Two qubits with YY coupling, and one mode with tilted coupling

With Pauli matrices X, Y, Z and an untruncated oscillator a, in units of a's quantum,
H = 0.5(Z₁ + Z₂) − 0.5Y₁Y₂ + a†a + (X₁ + X₂ + 0.5(Z₁ + Z₂))(a + a†).
Bound the ground energy E from below, by sums of squares and by constraints on the ground state's moments.

Bounds are rounded outwards (lower ones down, upper ones up). Gaps and percentages come from the printed numbers.

H is real and commutes with the relabelling (2 → 1, 1 → 2). A Ritz state with up to 25 quanta gives E ≤ −5.49987647, which is S ≈ 4.38 below the uncoupled level at −1.118. Dropping the square A†A with A = X₁ + X₂ + 0.5(Z₁ + Z₂) + a leaves −2.5 + 0.5(Z₁ + Z₂) − 2X₁X₂ − X₁Z₂ − Z₁X₂ − 0.5(Y₁Y₂ + Z₁Z₂), so E ≥ −5.6926, a gap of 0.044 S.

Any other squares A†A may be dropped too, if what remains acts on the qubits alone. Letting A combine a, a† and qubit operators of the same symmetry gives −5.5075, closing 96% of that gap. Further terms in A, the best pair first, with the runners-up in brackets:
X₁X₂a and X₁X₂a†: −5.5037, 98% closed (in their place, the pair with Y₁Y₂a would reach about −5.5044 and that with Z₁Z₂a −5.5051).

Pruned and rounded, such a certificate is H = R + Σ Qᵢⱼvᵢ†vⱼ, with Q positive semidefinite and given by its lower triangle:
v = (X₁ + X₂, Z₁ + Z₂, i(X₁Y₂ + Y₁X₂), Y₁Y₂, a, a†),
Q = [1.059; 0.42, 0.368; 0.212, −0.119, 0.25; 0.12, −0.175, 0.25, 0.261; 0.968, 0.528, 0.048, −0.049, 0.99; 0.032, −0.028, 0.048, 0.049, 0, 0.01].
Expanding reproduces H's terms with oscillators, here up to adjoints and relabelling:
X₁a: 0.968 + 0.032 = 1
Z₁a: 0.528 − 0.028 = 0.5
a†a: 0.99 + 0.01 = 1
iX₁Y₂a: −0.048 + 0.048 = 0
Y₁Y₂a: −0.049 + 0.049 = 0
What remains is R = −3.625 − 1.642X₁X₂ − 0.416(X₁Z₂ + Z₁X₂) − 0.976Y₁Y₂ − 1.236Z₁Z₂, whose lowest eigenvalue gives E ≥ −5.527. This short version closes 86% of the first gap.

Allowing every A that is linear in the oscillator is the same as minimizing ⟨H⟩ over moments of degree 2 with all ⟨A†A⟩ ≥ 0, and gives −5.49987707. An eigenstate also has ⟨[H, O]⟩ = 0.
A ground state has ⟨O†[H, O]⟩ ≥ 0 as well, since O cannot lower its energy. One case limits the fourth moment:
O = a²: ⟨2(X₁a†²a + X₂a†²a) + Z₁a†²a + Z₂a†²a + 2a†²a²⟩ ≤ 0.

In the table O runs over the products whose commutator fits the degree, and ⟨Oᵢ†[H, Oⱼ]⟩ is a positive matrix. A row keeps the bound from a subset of its constraints if that came out higher.
constraints | moments | lower bound | gap/S | time
degree 2: squares | 33 | −5.49987707 | 1.4e-7 | 10 ms
and [H, O] | 33 | −5.49987674 | 6.2e-8 | 10 ms
and O†[H, O] | 33 | −5.49987674* | 6.2e-8 | 40 ms
degree 4: squares alone | 80 | −5.49987706 | 1.3e-7 | 30 ms
and O†[H, O] for O = a² | 80 | −5.49987655 | 1.8e-8 | 40 ms
and [H, O] | 80 | −5.49987650 | 6.8e-9 | 40 ms
and O†[H, O] | 80 | −5.49987650* | 6.8e-9 | 0.1 s
*Proved, but the solver was too inaccurate to tell whether these constraints give more.
Squares of degree 4 alone gain nothing beyond numerical accuracy, as their quartic terms cannot cancel. The solver's residuals are bounded with the ground state's ‖aᵏψ‖ ≤ 3ᵏ, which follows from taking those powers for O. Maximizing ⟨H⟩ under the last row's constraints gives E ≤ −4.61 with no trial state.

With ⟨H⟩ held below the Ritz bound, the sixth row encloses these moments of the equal mixture of ground states:
moment | first row's optimum (uncertified) | proved
⟨Z₁⟩ | −0.525 | [−0.5250, −0.5249]
⟨Y₁Y₂⟩ | 0.050 | [0.0502, 0.0503]
⟨X₁a⟩ | −1.894 | [−1.8940, −1.8939]
⟨Z₁a⟩ | −1.159 | [−1.1594, −1.1593]
⟨a²⟩ | 4.947 | [4.9473, 4.9474]
⟨a†a⟩ | 4.945 | [4.9447, 4.9449]